Effective mass along ∇z from the ground state's density, in a rhombohedral lattice with space group R3c

In the infinite continuum, H = −∇² + (∇²√ρ)/√ρ has ground state √ρ, where

ρ = 1 + 0.2 C₁ − 0.15 C₂
C₁ = sin(x − 2z) − sin(y + 2z) − sin(x − y + 2z)
C₂ = sin(3x − 2y − z) + sin(3x − y + z) − sin(2x − 3y − z) − sin(2x + y + z) − sin(x − 3y + z) − sin(x + 2y − z)

The coordinates are the phases of the reciprocal basis vectors, in which ∇² = ∂x² + ∂x∂y + ∂y² + 0.75∂z². For small k along ∇z the lowest band is φ|k|². Bound φ = m/m*, which is also a mean-field condensate's superfluid fraction at this density.

Bounds are rounded outwards (lower ones down, upper ones up). Percentages come from the printed numbers.

For periodic u, the state √ρ exp(iκ(z + u)) has energy κ²J, where J = ⟨ρ|∇(z + u)|²⟩ is a mean over the cell. The best u is exact to order κ², so φ = min J/0.75. Subdividing the cell proves 0.15 ≤ ρ ≤ 1.85, so φ ≥ 0.15. By Cauchy–Schwarz, any conserved current also gives a lower bound. A uniform one gives φ ≥ 1/⟨1/ρ⟩ ≥ 0.83, and straight streamlines (Leggett) the mean of each line's harmonic mean, φ ≥ 0.84. At fixed z, ρ averages to 1, so no u(z) improves on φ ≤ 1.

Any u has a residual r = ∇·ρ∇(z + u), and correcting it would lower J by exactly ⟨r (−∇·ρ∇)⁻¹ r⟩. Replacing ρ there by its extremes puts the minimum between J − R/0.15 and J − R/1.85, where R = ⟨r (−∇²)⁻¹ r⟩. These 13 waves are needed, with −∇²f = tf:

wave | t | mean square
f₁ = cos(x − 2z) + cos(y + 2z) + cos(x − y + 2z) | 4 | 3/2
f₂ = cos(3x − 2y − z) − cos(3x − y + z) − cos(2x − 3y − z) + cos(2x + y + z) + cos(x − 3y + z) − cos(x + 2y − z) | 7.75 | 3
f₃ = sin(x − 2z) − sin(y + 2z) − sin(x − y + 2z) | 4 | 3/2
f₄ = sin(3x − 2y − z) + sin(3x − y + z) − sin(2x − 3y − z) − sin(2x + y + z) − sin(x − 3y + z) − sin(x + 2y − z) | 7.75 | 3
f₅ = [sin(2x − y) − sin(x − 2y) − sin(x + y)] cos 3z | 9.75 | 3/4
f₆ = sin(3x − 2y + 2z) − sin(3x − y − 2z) + sin(2x − 3y + 2z) − sin(2x + y − 2z) − sin(x − 3y − 2z) + sin(x + 2y + 2z) | 10 | 3
f₇ = sin(x + 4z) − sin(y − 4z) − sin(x − y − 4z) | 13 | 3/2
f₈ = sin(4x − 3y + z) + sin(4x − y − z) − sin(3x − 4y + z) − sin(3x + y − z) − sin(x − 4y − z) − sin(x + 3y + z) | 13.75 | 3
f₉ = sin(2x − 4z) − sin(2y + 4z) − sin(2x − 2y + 4z) | 16 | 3/2
f₁₀ = [sin(4x − 2y) − sin(2x − 4y) − sin(2x + 2y)] cos 3z | 18.75 | 3/4
f₁₁ = sin(4x − 2z) − sin(4y + 2z) − sin(4x − 4y + 2z) | 19 | 3/2
f₁₂ = sin(5x + 2z) − sin(5y − 2z) − sin(5x − 5y − 2z) | 28 | 3/2
f₁₃ = sin(6x − 4y − 2z) − sin(6x − 2y + 2z) + sin(4x − 6y − 2z) − sin(4x + 2y + 2z) − sin(2x − 6y + 2z) + sin(2x + 4y − 2z) | 31 | 3

∇z·∇C₁ = −1.5 f₁ and ∇z·∇C₂ = −0.75 f₂. So u = 0 has r = −0.3 f₁ + 0.1125 f₂ and R = 0.3²×(3/2)/4 + 0.1125²×3/7.75 ≈ 0.03865, giving 0.656 ≤ φ ≤ 0.973, which gains nothing from below. Next vary u in f₁ and f₂.

−∇·(C₁∇f₁) = −(13/2) f₇ + 4 f₉
−∇·(C₂∇f₁) = f₄ + 3 f₅ + (5/2) f₈ + (15/2) f₁₀
−∇·(C₁∇f₂) = −(23/8) f₄ + (27/4) f₅ − (35/8) f₈ + (45/4) f₁₀
−∇·(C₂∇f₂) = −2 f₃ − 5 f₆ − (19/2) f₁₁ + 14 f₁₂ + (31/4) f₁₃

With coefficients c₁ and c₂, J = 0.75 + 0.9 c₁ − 0.675 c₂ + 6 c₁² + 23.25 c₂². Near its minimum, u = −0.075 f₁ + 0.015 f₂ has J ≈ 0.7114 and
r = −0.00375 f₂ − 0.0045 f₃ − 0.002625 f₄ − 0.054 f₅ − 0.01125 f₆ − 0.0975 f₇ − 0.015 f₈ + 0.06 f₉ − 0.118125 f₁₀ − 0.021375 f₁₁ + 0.0315 f₁₂ + 0.0174375 f₁₃.
Then R ≈ 0.00244 (its largest parts being 45% from f₇, 23% from f₁₀ and 14% from f₉), so 0.926 ≤ φ ≤ 0.947. The best u has the symmetry of ∇z·∇ρ, and all such waves up to a cutoff give:

symmetrized waves in u | J/0.75 ≤ | φ ≥ | φ ≤ | width/(1 − φ) | time
7 with t ≤ 7.75 | 0.949 | 0.927 | 0.947 | 36% | 3 ms
18 with t ≤ 13.75 | 0.9465 | 0.9360 | 0.9457 | 17% | 1 ms
41 with t ≤ 27 | 0.9450 | 0.9427 | 0.9448 | 3.8% | 3 ms
95 with t ≤ 45.75 | 0.94459 | 0.94425 | 0.94457 | 0.58% | 3 ms
211 with t ≤ 76 | 0.944525 | 0.944485 | 0.944521 | 0.065% | 6 ms
466 with t ≤ 129 | 0.9445158 | 0.9445123 | 0.9445155 | 0.0058% | 25 ms

So 1.0587438 ≤ m*/m ≤ 1.0587475. Second order in ρ − 1 gives 1 − 0.03865/0.75, which is provably too high, by about 7.1% of 1 − φ. Along ∇x, φ lies in [0.9580, 0.9587], so that direction is lighter.

Changing the modulation gives:

ρ | second order | certified φ
1 + 0.1 C₁ − 0.075 C₂ | 0.9871 | [0.9869, 0.9870]
1 − 0.15 C₂ | 0.9935 | [0.9932, 0.9933]
1 + 0.2 C₁ | 0.9550 | [0.9528, 0.9529]